Temple and Lehmann bounds for a Gaussian shell in the s wave

In the continuum in three dimensions, H = −∇² + V(r) (ħ = 1, mass ½), with V(r) = −2e^(−(r − 5)²). Bound the lowest level E with ℓ = 0, using N-term polynomials in r times r e^(−0.25r) or in r² times r e^(−0.03r²) as reduced radial functions. Errors are relative to the binding energy.

Bounds are rounded outwards (lower ones down, upper ones up). Errors and the gap come from the printed numbers.

Temple's bound, E ≥ ⟨H⟩ − σ²/(ρ − ⟨H⟩) with σ² = ⟨H²⟩ − ⟨H⟩², follows from (H − E)(H − ρ) ≥ 0. It needs a ρ above ⟨H⟩ and no higher than the rest of this sector's spectrum. Bargmann's limit on the number of levels, ∫ r max(−V, 0) dr ≈ 17.72, doesn't exclude a second one, but a validated node count does, so ρ = 0. For reference, node counting gives −0.9546 < E < −0.9545. The tables give the N-term Ritz upper bound, that state's variance and Temple bound, and Lehmann's lower bound. Brackets give errors from the middle of the node count's interval.

For u = r e^(−0.25r), Hu/u = 0.5/r − 0.0625 − 2e^(−(r − 5)²). ⟨1/r⟩ = 1/4 = 0.25 and ⟨e^(−(r − 5)²)⟩ ≈ 0.223238, so ⟨H⟩ ≈ −0.383976. The square is 0.25/r² − 0.0625/r + 0.00390625 − 2e^(−(r − 5)²)/r + 0.25e^(−(r − 5)²) + 4e^(−2(r − 5)²), so ⟨H²⟩ ≈ 0.03125 − 0.01563 + 0.00391 − 0.09196 + 0.05581 + 0.63728 ≈ 0.62066 and σ² ≈ 0.47322. Temple subtracts 0.47322/0.38398 ≈ 1.2324.
With u normalized and ru added, the matrices of 1, H and H² are S ≈ [[1, 6], [6, 48]], H ≈ [[−0.383976, −2.08772], [−2.08772, −10.1801]] and G ≈ [[0.620662, 2.92314], [2.92314, 14.8841]]. From the unrounded entries, Ritz's equation is λ² + 0.296530λ − 0.0374703 ≈ 0. Lehmann's bound, the best Temple bound in the span, is the root below ρ of det(G − ρH − λ(H − ρS)), here λ² + 0.382172λ − 1.54174 ≈ 0.
N | Ritz | its σ² | its Temple bound | Lehmann
1 | −0.3839 (60%) | 0.4732 | −1.617 (69%) | −1.617 (69%)
2 | −0.392 (59%) | 0.519 | −1.716 (80%) | −1.448 (52%)
3 | −0.469 (51%) | 0.4707 | −1.473 (54%) | −1.441 (51%)
4 | −0.575 (40%) | 0.566 | −1.560 (63%) | −1.436 (50%)
6 | −0.613 (36%) | 0.726 | −1.798 (88%) | −1.392 (46%)
8 | −0.683 (28%) | 0.494 | −1.407 (47%) | −1.359 (42%)
At N = 8 (1 s), the Ritz state's innermost 1% of probability carries 4% of σ², and its outermost 1% carries 1%.

For u = r e^(−0.03r²), Hu/u = 0.18 − 0.0036r² − 2e^(−(r − 5)²). ⟨r²⟩ = 25 and ⟨e^(−(r − 5)²)⟩ ≈ 0.3151413, so ⟨H⟩ ≈ −0.540283. The square is 0.0324 − 0.001296r² + 0.00001296r⁴ − 0.72e^(−(r − 5)²) + 0.0144r²e^(−(r − 5)²) + 4e^(−2(r − 5)²), so ⟨H²⟩ ≈ 0.0324 − 0.0324 + 0.0135 − 0.2269 + 0.1116 + 0.9092 ≈ 0.8074 and σ² ≈ 0.5155. Temple subtracts 0.5155/0.5403 ≈ 0.9541.
Adding r²u gives S ≈ [[1, 25], [25, 1041.67]], H ≈ [[−0.540283, −14.7479], [−14.7479, −340.187]] and G ≈ [[0.807387, 19.839], [19.839, 518.693]]. From the unrounded entries, Ritz's equation is λ² + 0.397407λ − 0.0808884 ≈ 0. Lehmann's is λ² + 0.897948λ − 0.747696 ≈ 0.
N | Ritz | its σ² | its Temple bound | Lehmann
1 | −0.540 (43%) | 0.5155 | −1.495 (57%) | −1.495 (57%)
2 | −0.5456 (43%) | 0.501 | −1.464 (53%) | −1.424 (49%)
3 | −0.652 (32%) | 0.4814 | −1.391 (46%) | −1.385 (45%)
4 | −0.764 (20%) | 0.435 | −1.334 (40%) | −1.292 (35%)
6 | −0.825 (14%) | 0.4005 | −1.311 (37%) | −1.273 (33%)
8 | −0.8369 (12%) | 0.3743 | −1.285 (35%) | −1.246 (31%)
At N = 8 (1.2 s), the Ritz state's innermost 1% of probability carries 7% of σ², and its outermost 1% carries 8%.

With ρ = 0, the tables give at best −1.246 ≤ E ≤ −0.8369, a gap of 43%.